Quantum Max Cut on a graph with 7 vertices and 15 edges

On 7 qubits, hᵢⱼ = (1 − SWAPᵢⱼ)/2 projects on a singlet. Bound the top eigenvalue λ of Σ hᵢⱼ over the 15 edges 1–2, 1–3, 1–4, 2–3, 2–5, 2–6, 3–4, 3–5, 3–6, 4–5, 4–6, 4–7, 5–6, 5–7, 6–7.

Bounds are rounded outwards (lower ones down, upper ones up). Percentages come from the printed bounds, and the share of λ that the matching achieves is rounded down.

Any state's score bounds λ from below. A maximum cut, {1,5,6} | {2,3,4,7}, misses 2–3, 3–4, 4–7, 5–6, and scores 11/2 as a product state. Singlets on the matching 2–6, 3–5, 4–7 leave 1/4 on the other edges, and score 3 + 12/4 = 6.

From above, a star of d edges has Σh ≤ (d+1)/2, so the positive parts of 2⟨h⟩ − 1 form a fractional matching. Its dual, yᵢ + yⱼ ≥ 1 with y = 1/2 on every vertex, gives λ ≤ (15 + 3.5)/2 = 9.25.

Squares of Hermitian operators are nonnegative, and expand by h² = h and {hᵢⱼ, hᵢₖ} = (hᵢⱼ + hᵢₖ − hⱼₖ)/2. Images are under (5 6).
  (5 − 3(h₁₂ + h₁₄) − 2h₁₃)² = 25 − 13.5(h₁₂ + h₁₄) − 10h₁₃ − 3(h₂₃ + h₃₄) − 4.5h₂₄, weight 11
  (2 − (h₁₂ + h₂₃ + h₂₅ + h₂₆))² = 4 − 1.5(h₁₂ + h₂₃ + h₂₅ + h₂₆) − 0.5(h₁₃ + h₁₅ + h₁₆ + h₃₅ + h₃₆ + h₅₆), weight 68
  (4 − h₁₃ − 2(h₂₃ + h₃₄ + h₃₅ + h₃₆))² = 16 − 3h₁₃ − 5(h₂₃ + h₃₄ + h₃₅ + h₃₆) − (h₁₂ + h₁₄ + h₁₅ + h₁₆) − 2(h₂₄ + h₂₅ + h₂₆ + h₄₅ + h₄₆ + h₅₆), weight 10
  (8 − 3(h₁₄ + h₄₅ + h₄₆ + h₄₇) − 4h₃₄)² = 64 − 19.5(h₁₄ + h₄₅ + h₄₆ + h₄₇) − 24h₃₄ − 6(h₁₃ + h₃₅ + h₃₆ + h₃₇) − 4.5(h₁₅ + h₁₆ + h₁₇ + h₅₆ + h₅₇ + h₆₇), weight 1
  (8 − 3(h₂₅ + h₄₅) − 4(h₃₅ + h₅₆ + h₅₇))² = 64 − 16.5(h₂₅ + h₄₅) − 20(h₃₅ + h₅₆ + h₅₇) − 6(h₂₃ + h₂₆ + h₂₇ + h₃₄ + h₄₆ + h₄₇) − 4.5h₂₄ − 8(h₃₆ + h₃₇ + h₆₇), weight 6, 2 images
  (3 − 2(h₁₃ + h₁₄ + h₃₄))² = 9 − 6(h₁₃ + h₁₄ + h₃₄), weight 13
  (3 − 2(h₄₅ + h₄₇ + h₅₇))² = 9 − 6(h₄₅ + h₄₇ + h₅₇), weight 14, 2 images
The weighted sum is ≥ 0, with constant 11×25 + 68×4 + 10×16 + 64 + 2×6×64 + 13×9 + 2×14×9 = 1908. Dropping non-edges, each coefficient of −h should reach 258:
  1–2: 11×13.5 + 68×1.5 + 10×1 = 260.5
  1–3: 11×10 + 68×0.5 + 10×3 + 6 + 13×6 = 258
  1–4: 11×13.5 + 10×1 + 19.5 + 13×6 = 256, short by 2
  2–3: 11×3 + 68×1.5 + 10×5 + 2×6×6 = 257, short by 1
  2–5, 2–6: 68×1.5 + 10×2 + 6×16.5 + 6×6 = 257, short by 1 each
  3–4: 11×3 + 10×5 + 24 + 2×6×6 + 13×6 = 257, short by 1
  3–5, 3–6: 68×0.5 + 10×5 + 6 + 6×20 + 6×8 = 258
  4–5, 4–6: 10×2 + 19.5 + 6×16.5 + 6×6 + 14×6 = 258.5
  4–7: 19.5 + 2×6×6 + 2×14×6 = 259.5
  5–6: 68×0.5 + 10×2 + 4.5 + 2×6×20 = 298.5
  5–7, 6–7: 4.5 + 6×20 + 6×8 + 14×6 = 256.5, short by 1.5 each
Since h ≤ 1, λ ≤ (1908 + 9)/258 < 7.4303.

Diagonalization certifies 6.99483 ≤ λ ≤ 6.99484. Measured from the lower end, the stars are 32% off and these squares 6.2%. At level k of a hierarchy, a semidefinite program finds the best sum of squares of degree-k polynomials in Paulis or swaps:
  Pauli level 1 (16 moments): λ ≤ 9.1290, 31% off
  swap level 1 (81 moments): λ ≤ 7.1129, 1.7% off
  Pauli level 2 (81 moments): λ ≤ 7.0730, 1.1% off
  swap level 2 (141 moments, 0.6 s): λ ≤ 6.99484, <0.001% off

Uncertified ⟨h⟩ at swap level 1 (in brackets, the top eigenstate), for one edge of each symmetry class: 0.71 (0.65) on 1–2, 0.46 (0.56) on 1–3, 0.65 (0.74) on 1–4, 0.16 (0.01) on 2–3, 0.59 (0.64) on 2–5, 0.28 (0.04) on 3–4, 0.59 (0.61) on 3–5, 0.47 (0.61) on 4–5, 0.31 (0.11) on 4–7, 0.04 (0.00) on 5–6, 0.60 (0.57) on 5–7. The relaxation puts 7.731 on the 21 pairs within {1…7}, where a total spin ≥ 1/2 allows (7 − 1)(7 + 3)/8 = 7.5. That constraint alone gives 7.0025, closing 94% of the gap.

Total spin 7/2 scores 0. For each lower total spin S, the top eigenvalue, and its bound from swap level 1 with ⟨hS²⟩ = S(S+1)⟨h⟩ imposed:
  S = 5/2, irrep [6,1], dimension 7 − 1 = 6: 3.339; bound 3.340
  S = 3/2, irrep [5,2], dimension 21 − 7 = 14: 5.665; bound 5.671
  S = 1/2, irrep [4,3], dimension 35 − 21 = 14: 6.995; bound 6.997
Only S = 1/2 has a bound reaching λ.

By the printed squares alone, the matching achieves 6/7.4303 ≥ 80.7% of λ.